A one-dimensional mixture of three Bose gases and one Fermi gas with contact repulsion

Spinless particles fill an infinite line, with ħ = 1, total density 1 and pair potentials λc δ(x − x′). We bound the ground-state energy per particle, E, at λ = 0.02, 0.2, 0.5 and 10.

Species | Density | Mass | c with A | c with B | c with C | c with D
A (boson) | 0.2 | 1 | 4 | 3 | 1 | 0
B (boson) | 0.3 | 1 | 3 | 5 | 1 | 2
C (boson) | 0.4 | 1.25 | 1 | 1 | 2 | 1
D (fermion) | 0.1 | 1 | 0 | 2 | 1 | –

Bounds on E and e(γ) are rounded outwards (lower ones down, upper ones up). Gaps come from the printed numbers.

A Lieb–Liniger gas of density n, inverse mass μ and coupling g has the energy density μn³e(γ)/2, with γ = g/(μn). Here e rises from γ at weak coupling to π²/3, and is enclosed from its integral equation, at the unrounded γ. The lowest state of any symmetry is bosonic, so this is a lower bound for any set of species that share μ and g. Split H into such pieces, where the μ's of those that hold a species add to at most its 1/mass, and the g's of those that hold a pair to at most its λc. The pieces' energies add to a lower bound. Like fermions never meet, so their coupling counts as ∞.

λ | Piece | n | μ | g | γ | e(γ) ≥ | Energy
0.02 | BCD | 0.8 | 0.22 | 0.02 | 0.114 | 0.098214 | 0.005531
0.02 | AB | 0.5 | 0.68 | 0.06 | 0.176 | 0.14702 | 0.006248
0.02 | AC | 0.6 | 0.32 | 0.02 | 0.104 | 0.090601 | 0.003131
0.02 | BD | 0.4 | 0.1 | 0.02 | 0.500 | 0.36597 | 0.001171
0.02 | D | 0.1 | 0.68 | ∞ | ∞ | 3.2898 | 0.001119
So E ≥ 0.01720.
0.2 | ABC | 0.9 | 0.35 | 0.2 | 0.635 | 0.4459 | 0.05689
0.2 | AB | 0.5 | 0.38 | 0.4 | 2.11 | 1.086 | 0.02579
0.2 | BD | 0.4 | 0.266 | 0.4 | 3.76 | 1.533 | 0.01305
0.2 | CD | 0.5 | 0.448 | 0.2 | 0.893 | 0.5855 | 0.01639
0.2 | A | 0.2 | 0.27 | 0.2 | 3.70 | 1.521 | 0.00164
0.2 | D | 0.1 | 0.286 | ∞ | ∞ | 3.289 | 0.00047
So E ≥ 0.1142.
0.5 | ABC | 0.9 | 0.39 | 0.5 | 1.42 | 0.8310 | 0.1181
0.5 | AB | 0.5 | 0.39 | 1 | 5.13 | 1.789 | 0.0436
0.5 | BD | 0.4 | 0.22 | 1 | 11.4 | 2.398 | 0.0169
0.5 | CD | 0.5 | 0.41 | 0.5 | 2.44 | 1.193 | 0.0306
0.5 | A | 0.2 | 0.22 | 0.5 | 11.4 | 2.398 | 0.0021
0.5 | D | 0.1 | 0.37 | ∞ | ∞ | 3.289 | 0.0006
So E ≥ 0.211.
10 | ABC | 0.9 | 0.8 | 10 | 13.9 | 2.526 | 0.7366
10 | AB | 0.5 | 0.2 | 20 | 200 | 3.225 | 0.0403
10 | D | 0.1 | 1 | ∞ | ∞ | 3.289 | 0.0016
So E ≥ 0.778. Unused coupling: AA 10, BB 20, BD 20, CC 10, CD 10.

From above, a group of species shares one Lieb–Liniger wavefunction, with μ averaged over its particles and g over its pairs. Groups that overlap are independent, and add the mean field λc n n′ for each two of their species. Separate domains divide the line; n is then the density inside one, and its energy is weighted by its share.

λ | Group | Domain (share) | n | μ | g | γ | e(γ) ≤ | Energy
0.02 | AB | 1 (1) | 0.5 | 1 | 0.0776 | 0.155 | 0.13081 | 0.008176
0.02 | C | 1 (1) | 0.4 | 0.8 | 0.04 | 0.125 | 0.10726 | 0.002746
0.02 | D | 1 (1) | 0.1 | 1 | ∞ | ∞ | 3.2899 | 0.001645
Mean field adds 0.006000, so E ≤ 0.01857.
0.2 | AB | 1 (1) | 0.5 | 1 | 0.776 | 1.55 | 0.8834 | 0.05521
0.2 | C | 1 (1) | 0.4 | 0.8 | 0.4 | 1.25 | 0.7559 | 0.01935
0.2 | D | 1 (1) | 0.1 | 1 | ∞ | ∞ | 3.290 | 0.00165
Mean field adds 0.06000, so E ≤ 0.1363.
0.5 | A | 1 (0.31) | 20/31 | 1 | 2 | 3.10 | 1.379 | 0.0574
0.5 | D | 1 (0.31) | 10/31 | 1 | ∞ | ∞ | 3.290 | 0.0171
0.5 | B | 2 (0.69) | 10/23 | 1 | 2.5 | 5.75 | 1.885 | 0.0534
0.5 | C | 2 (0.69) | 40/69 | 0.8 | 1 | 2.16 | 1.104 | 0.0594
Mean field adds 0.0870, so E ≤ 0.275.
10 | A | 1 (0.24) | 5/6 | 1 | 40 | 48.0 | 3.033 | 0.2106
10 | D | 1 (0.24) | 5/12 | 1 | ∞ | ∞ | 3.290 | 0.0286
10 | BC | 2 (0.76) | 35/38 | 31/35 | 1010/49 | 25.3 | 2.828 | 0.7437
So E ≤ 0.983.

Method | λ = 0.02 | λ = 0.2 | λ = 0.5 | λ = 10
E ≥, pieces of one species (0.1 s per λ) | 0.00909 | 0.0467 | 0.075 | 0.136
E ≥, pieces of up to two species (0.09 s) | 0.01630 | 0.1028 | 0.185 | 0.452
E ≥, pieces of up to three species (0.1 s) | 0.01720 | 0.1142 | 0.211 | 0.778
E ≥, pieces of up to four species (0.1 s) | 0.01720 | 0.1142 | 0.211 | 0.778
E ≤, all independent | 0.01870 | 0.1428 | 0.316 | 4.937
E ≤, one group | 1.51334 | 1.5134 | 1.514 | 1.514
E ≤, all apart | 0.05041 | 0.2712 | 0.495 | 1.359
E ≤, best grouping | 0.01857 | 0.1363 | 0.275 | 0.983
best gap/upper bound | 7.4% | 16% | 23% | 21%